Quenched free energy of a disordered frustrated Ising chain

Ising spins ± sit on an infinite chain. A step adds a spin, with weight x if it equals the last one, times y if it differs from the one before that. Steps are independently of type A with y = 1 or B with y = 4, with probabilities 2/3 and 1/3, and x = 3 throughout. Bound γ = lim ⟨ln Z⟩/N = −βf per step.

Bounds are rounded outwards (lower ones down, upper ones up), as are the least and greatest ratios below. Gaps come from the printed numbers.

The state is the last two spins, equal or not. From the old state (row) to the new (column), the transfer matrices are A = [3 1; 3 1] and B = [3 4; 12 1].

By Jensen, averaging Z itself bounds γ from above: (2/3)A + (1/3)B = [3 2; 6 1] has the characteristic polynomial λ² − 4λ − 9 and top eigenvalue 2 + √13 ≈ 5.6056, so γ ≤ 1.7238. Multiplying each type's matrix by some c > 0 only adds ⟨ln c⟩ to γ, but can improve this annealed bound (Morita). Annealing shifts the types' frequencies to 0.469 and 0.531, and c = (7, 3) counters that. It gives [51 26; 78 17]/3, with eigenvalue (34 + √2317)/3 ≈ 27.3784, and subtracting (2/3) ln 7 + (1/3) ln 3 leaves γ ≤ 1.6463. Such weights on runs of 2, 3 and 4 steps give 1.645927, 1.6459166 and 1.6459155. From below, ln Z is convex in the entries' logarithms, so each entry may be replaced by its geometric mean: [3 1.5874; 4.7622 1] has eigenvalue 4.9257, and γ ≥ 1.5944.

End the product of matrices with the column e = (1, 1), which doesn't change γ. A step M after the k steps W multiplies Z by a weighted mean of the ratios of WMe's components to We's, whatever came earlier. So the mean logarithms of the least and greatest ratio bound γ.
k = 0: Ae = (4, 4): 4; Be = (7, 13): 7 to 13. So (2/3) ln 4 + (1/3) ln 7 ≤ γ ≤ (2/3) ln 4 + (1/3) ln 13, or 1.572 ≤ γ ≤ 1.780.
k = 1: AAe = (16, 16): 4; ABe = (34, 34): 17/2; BAe = (28, 52): 4; BBe = (73, 97): 97/13 to 73/7. So (2/3) ln 4 + (2/9) ln(17/2) + (1/9) ln(97/13) ≤ γ ≤ (2/3) ln 4 + (2/9) ln(17/2) + (1/9) ln(73/7), or 1.623 ≤ γ ≤ 1.661.
k = 2: AAAe = (64, 64): 4; AABe = (136, 136): 17/2; ABAe = (136, 136): 4; ABBe = (316, 316): 158/17; BAAe = (112, 208): 4; BABe = (238, 442): 17/2; BBAe = (292, 388): 4; BBBe = (607, 973): 607/73 to 973/97. So 1.6433 ≤ γ ≤ 1.6504.
k = 3: AAAAe = (256, 256): 4; AAABe = (544, 544): 17/2; AABAe = (544, 544): 4; AABBe = (1264, 1264): 158/17; ABAAe = (544, 544): 4; ABABe = (1156, 1156): 17/2; ABBAe = (1264, 1264): 4; ABBBe = (2794, 2794): 8.841 to 8.842; BAAAe = (448, 832): 4; BAABe = (952, 1768): 17/2; BABAe = (952, 1768): 4; BABBe = (2212, 4108): 158/17; BBAAe = (1168, 1552): 4; BBABe = (2482, 3298): 17/2; BBBAe = (2428, 3892): 4; BBBBe = (5713, 8257): 8.486 to 9.412. The unrounded ratios give 1.6451 ≤ γ ≤ 1.6464.

Gaps are relative to the plain annealed bound's excess over the last row's midpoint, 0.0779.
k | sequences | γ ≥ | γ ≤ | gap | time
3 | 16 | 1.6451 | 1.6464 | 1.7% | <0.01 s
4 | 32 | 1.64582 | 1.64607 | 0.32% | <0.01 s
5 | 64 | 1.645887 | 1.645932 | 0.058% | <0.01 s
6 | 128 | 1.6459123 | 1.6459205 | 0.011% | <0.01 s
7 | 256 | 1.6459144 | 1.6459160 | 0.0021% | <0.01 s
8 | 512 | 1.64591524 | 1.64591553 | 0.00037% | <0.01 s

The periodic chain ABA = [102 34; 102 34] grows at 1.6376 per step, below γ. Long pure stretches, with eigenvalues 4 and 9, give 1.6566, above γ.